The one-dimensional soft-Coulomb model of H₃⁺

Two electrons on a continuous line repel by w(r) = 1/√(r² + 0.25), in atomic units. Fixed nuclei of charges 1, 1 and 1 at x = −2, 0 and 2 attract each with v(x) = −1/√((x + 2)² + 0.25) − 1/√(x² + 0.25) − 1/√((x − 2)² + 0.25). E is the lowest singlet, and E′ the lowest triplet. Nuclear repulsion is not included.

Bounds, including those on v, orbital energies and Onsager's cost, are rounded outwards (lower ones down, upper ones up). Gaps come from the printed numbers.

Cutting the line at ±7 with Neumann conditions can only lower E, and v ≥ −0.453 outside. With one or two electrons out there, their repulsion dropped and the rest bounded as below, the energy is at least −2.351 − 0.453 = −2.804 or −2 × 0.453 = −0.906. So a lower bound for |x| < 7 holds on the whole line, up to −2.804.

At the nuclei, v(0) = −1/√4.25 − 2 − 1/√4.25 = −2.970 and v(2) = −1/√16.25 − 1/√4.25 − 2 = −2.733. Inside the cuts, orbitals 1 to 4 have energies of at least −2.351, −1.966, −1.585, −0.878. Dropping w gives E ≥ −2 × 2.351 = −4.702.

Onsager: w is positive definite, so the two electrons with countercharges 0.5, 0.7 and 0.5 at −2, 0 and 2 have energy ≥ 0, self-terms included. In place of their repulsion, v becomes −0.5/√((x + 2)² + 0.25) − 0.3/√(x² + 0.25) − 0.5/√((x − 2)² + 0.25), at a cost of ½(2 + 0.5² + 0.7² + 0.5²)w(0) + 0.7w(2) + 0.25w(4) ≤ 3.392. The new levels inside the cuts give E ≥ −2 × 0.927 − 3.392 = −5.246, worse than dropping w.

A preliminary trial state gives E ≤ −3.96. Bazley's inequality w ≥ P[P(w + c)⁻¹P]⁻¹P − c holds for any projection P and shift c > 0. If P keeps the orbital products with energy under the cutoff −3.96 + c, all others stay at or above −3.96, and a finite matrix gives the bound. For the orbitals (1,1) alone, ⟨w⟩ ≈ 0.984 would become 1/1.370 − 0.02 ≈ 0.710 at c = 0.02. The cutoff −3.94 keeps (1,1) and (1,2), where 1/(w + 0.02) ≈ [[1.370, 0], [0, 1.382]]. From unrounded entries and orbital energies, H becomes [[−3.992, 0], [0, −3.612]], which gives −3.992. The best trial state's main configurations in the first eight orbitals have these uncertified weights.
orbitals | energy | in that matrix's lowest state | in the best trial state
(1,1) | −2 × 2.351 = −4.702 | 1.0000 | 0.7237
(1,3) | −2.351 − 1.585 = −3.936 | left out | 0.1366
(2,2) | −2 × 1.966 = −3.932 | left out | 0.1366
(3,3) | −2 × 1.585 = −3.170 | left out | 0.0015
(2,4) | −1.966 − 0.878 = −2.844 | left out | 0.0009
all others | – | under 0.0005 | 0.0007

Rayleigh–Ritz with walls at ±7 gives upper bounds, and gaps are relative to w's effect, 0.732.
c | cutoff | Neumann states | lower | upper | gap | time
0.02 | −3.94 | 2 | −4.00 | −3.71 | 40% | 0.096 s
0.7 | −3.26 | 5 | −3.9736 | −3.9640 | 1.3% | 90 ms
1.5 | −2.46 | 13 | −3.9713 | −3.9675 | 0.52% | 0.098 s
3 | −0.96 | 33 | −3.9702 | −3.9689 | 0.18% | 0.10 s
10 | 6.04 | 154 | −3.969723 | −3.969647 | 0.010% | 0.16 s
30 | 26.04 | 479 | −3.9697004 | −3.9696942 | 0.00085% | 0.61 s
With fewer states, Neumann cuts at ±3 give −4.140 inside and −3.805 outside, and walls there give −3.807. Neumann cuts at ±5 give −3.971 inside and −3.022 outside, and walls there give −3.969. Altogether −3.9697004 ≤ E ≤ −3.9696942.

The same method encloses the other state.
state | bound without w (inside the cuts) | main orbitals and weight | lower | upper | minus E
lowest triplet | −4.317 | (1,2), 96% | −3.8946652 | −3.8946586 | [0.0750290, 0.0750418]

Moving the three nuclei gives:
spacings | nuclear repulsion | that plus E | E′ − E
1, 1 | 2w(1) + w(2) = 2.2739 | [−3.01552, −3.01550] | [0.50572, 0.50575]
1.5, 1.5 | 2w(1.5) + w(3) = 1.5937 | [−2.90947, −2.90945] | [0.19786, 0.19789]
2, 2 | 2w(2) + w(4) = 1.21821197 | [−2.7514885, −2.7514822] | [0.0750290, 0.0750418]
2.5, 2.5 | 2w(2.5) + w(5) = 0.9835 | [−2.61868, −2.61867] | [0.02765, 0.02768]
3.5, 3.5 | 2w(3.5) + w(7) = 0.7082 | [−2.45663, −2.45662] | [0.00322, 0.00324]
The total rises at each step outwards.